Casimir bounds for Cr₄Fe₂ as a doubly bridged pair of triangles

Sites 1, 2, 4, 5 are Cr³⁺ (s = 3/2); sites 3, 6 are Fe³⁺ (s = 5/2). H = Σ J Sᵢ·Sⱼ over 8 bonds (model values, cm⁻¹):
J = 16 on 1–2, 4–5
J = 10 on 3–4
J = 8 on 2–5
J = −4 on 1–3, 2–3, 4–6, 5–6
Bound E₀, the lowest of its 9216 energies, by splitting H into solvable pieces.

Bounds are rounded outwards (lower ones down, upper ones up). Gaps, the slack and its shares come from the printed numbers.

If H is a sum of pieces, E₀ is at least the sum of their lowest eigenvalues. S(A) sums the spins on the sites A, so S(A)² = Σ s(s+1) + 2Σ Sᵢ·Sⱼ. Two such spins of sizes a and b, coupled to c (written a ⊗ b → c), have S(A)·S(B) = [c(c+1) − a(a+1) − b(b+1)]/2.

Minimizing each bond, E₀ ≥ −2×16×(3/2)×(3/2 + 1) − 4×4×(3/2)×(5/2) − 8×(3/2)×(3/2 + 1) − 10×(3/2)×(5/2 + 1) = −262.5. That would need S₂·S(1,5) = −2×3.75 = −7.5, below its minimum −6.

A star is a site with some of its neighbours. A linear program shares the couplings among stars:
  8 S₂·S(1,5) ≥ −8×(3/2)×(3 + 1) = −48
  10 S₄·S(3,5) ≥ −10×(3/2)×(4 + 1) = −75
  8 S₁·S₂ ≥ −8×(3/2)×(3/2 + 1) = −30
  −4 S₁·S₃ ≥ −4×(3/2)×(5/2) = −15
  −4 S₂·S₃ ≥ −4×(3/2)×(5/2) = −15
  6 S₄·S₅ ≥ −6×(3/2)×(3/2 + 1) = −22.5
  −4 S₄·S₆ ≥ −4×(3/2)×(5/2) = −15
  −4 S₅·S₆ ≥ −4×(3/2)×(5/2) = −15
Pairs in several pieces get their full J: 2×8 = 16 on 1–2; 10 + 6 = 16 on 4–5. So E₀ ≥ −48 − 75 − 30 − 15 − 15 − 22.5 − 15 − 15 = −235.5. Triangles such as S(1,2,3)² gain nothing. Bicliques such as S(2,4)·S(3,5) gain nothing.

S(A)², S(B)² and S(A)·S(B) commute, so mixed pieces are solvable too, bonded or not:
  −2 S₃·S(1,2,5) + S(1,2,5)² is least at 5/2 ⊗ 5/2 → 5: −2×6.25 + 8.75 = −3.75
  6 S₂·S(1,5) − S(1,5)² is least at 3/2 ⊗ 3 → 3/2: 6×(−6) − 12 = −48
  −2 S₃·S(1,2) + 4 S(1,2)² is least at 5/2 ⊗ 0 → 5/2: −2×0 + 4×0 = 0
  10 S₄·S(3,5) + S(3,5)² is least at 3/2 ⊗ 4 → 5/2: 10×(−7.5) + 20 = −55
  −4 S₆·S(4,5) + 3 S(4,5)² is least at 5/2 ⊗ 1 → 7/2: −4×2.5 + 3×2 = −4
Pairs in several pieces get their full J: 8 + 6 + 2 = 16 on 1–2; −2×2 = −4 on 1–3, 2–3; 2 − 2 = 0 on 1–5, 3–5; 6 + 2 = 8 on 2–5; 10 + 6 = 16 on 4–5. Subtract the squares' s(s+1) terms, 1×8.75 + 16×3.75 = 68.75. So E₀ ≥ −3.75 − 48 − 55 − 4 − 68.75 = −179.5.

Any state's mean energy bounds E₀ from above. A collinear state with 2, 4 down frustrates 2–3, 4–6 and gives −37.5 − 2×36 − 18 − 2×15 + 2×15 = −127.5. In a coupled state Sᵢ acts as gᵢS(A) (projection theorem), with g = 1 at first. Joining A to B adds the energy K times the product S(A)·S(B), where K = Σ J gᵢgⱼ over the bonds between them:
  Align S(1,5) to 3: g = 1/2.
  Align S(4,6) to 4: g = 3/8 for s = 3/2 and 5/8 for s = 5/2, inner bonds −4×3.75 = −15.
  S(1,5) with S₂, 3 ⊗ 3/2 → 3/2: product (3.75 − 12 − 3.75)/2 = −6, K = 16×(1/2) + 8×(1/2) = 12, energy −72; g scales by (12 − 6)/3.75 = 8/5 and −3/5.
  S(1,2,5) with S₃, 3/2 ⊗ 5/2 → 4: product (20 − 3.75 − 8.75)/2 = 3.75, K = −4×(4/5) − 4×(−3/5) = −0.8, energy −3; g scales by (3.75 + 3.75)/20 = 3/8 and 5/8.
  S(1,2,3,5) with S(4,6), 4 ⊗ 4 → 0: product (0 − 20 − 20)/2 = −20, K = 10×(3/8)×(5/8) + 16×(3/10)×(3/8) − 4×(3/10)×(5/8) = 543/160, energy −67.875.
So E₀ ≤ −15 − 72 − 3 − 67.875 = −157.875, with S = 0.

method | certified E₀ | relative gap to −167.44
8 bonds | ≥ −262.50 | 57%
+ 18 stars | ≥ −235.50 | 41%
+ 2 triangles | ≥ −235.50 | 41%
+ 1 biclique | ≥ −235.50 | 41%
5 pieces as above | ≥ −179.50 | 7.2%
SDP, ⟨O†O⟩ ≥ 0 for O linear in the spins (15 moments, <0.1 s) | ≥ −212.37 | 27%
SDP, O quadratic (135 moments, <0.1 s) | ≥ −169.20 | 1.1%
collinear | ≤ −127.50 | 24%
coupled | ≤ −157.87 | 5.7%
diagonalization (blocks ≤ 191, 0.1 s) | −167.45 to −167.44 | 0

Uncertified ⟨Sᵢ·Sⱼ⟩ in the ground state (coupled state in brackets): −3.39 (−3.00) on 1–2, 2.34 (3.00) on 1–3, −2.04 (−2.25) on 2–3, −2.28 (−3.00) on 2–5, −4.54 (−4.69) on 3–4, −2.66 (−2.25) on 4–5, 0.07 (3.75) on 4–6, 1.41 (−3.75) on 5–6. The last split's slack, −167.44 + 179.5 = 12.06, divides among its pieces by how far their means in that state (from unrounded correlations) exceed their minima:
piece | mean | minimum | share
−4 S₆·S(4,5) + 3 S(4,5)² | 0.66 | −4 | 39%
6 S₂·S(1,5) − S(1,5)² | −45.4 | −48 | 22%
−2 S₃·S(1,2) + 4 S(1,2)² | 2.3 | 0 | 19%
10 S₄·S(3,5) + S(3,5)² | −53.0 | −55 | 17%
−2 S₃·S(1,2,5) + S(1,2,5)² | −3.26 | −3.75 | 4%
Rounding makes the shares total 101%.

Diagonalization finds S = 4 for the ground state, not the coupled state's 0. It puts other total spins, led by 3, above −167.18, so at least 0.26 cm⁻¹ higher.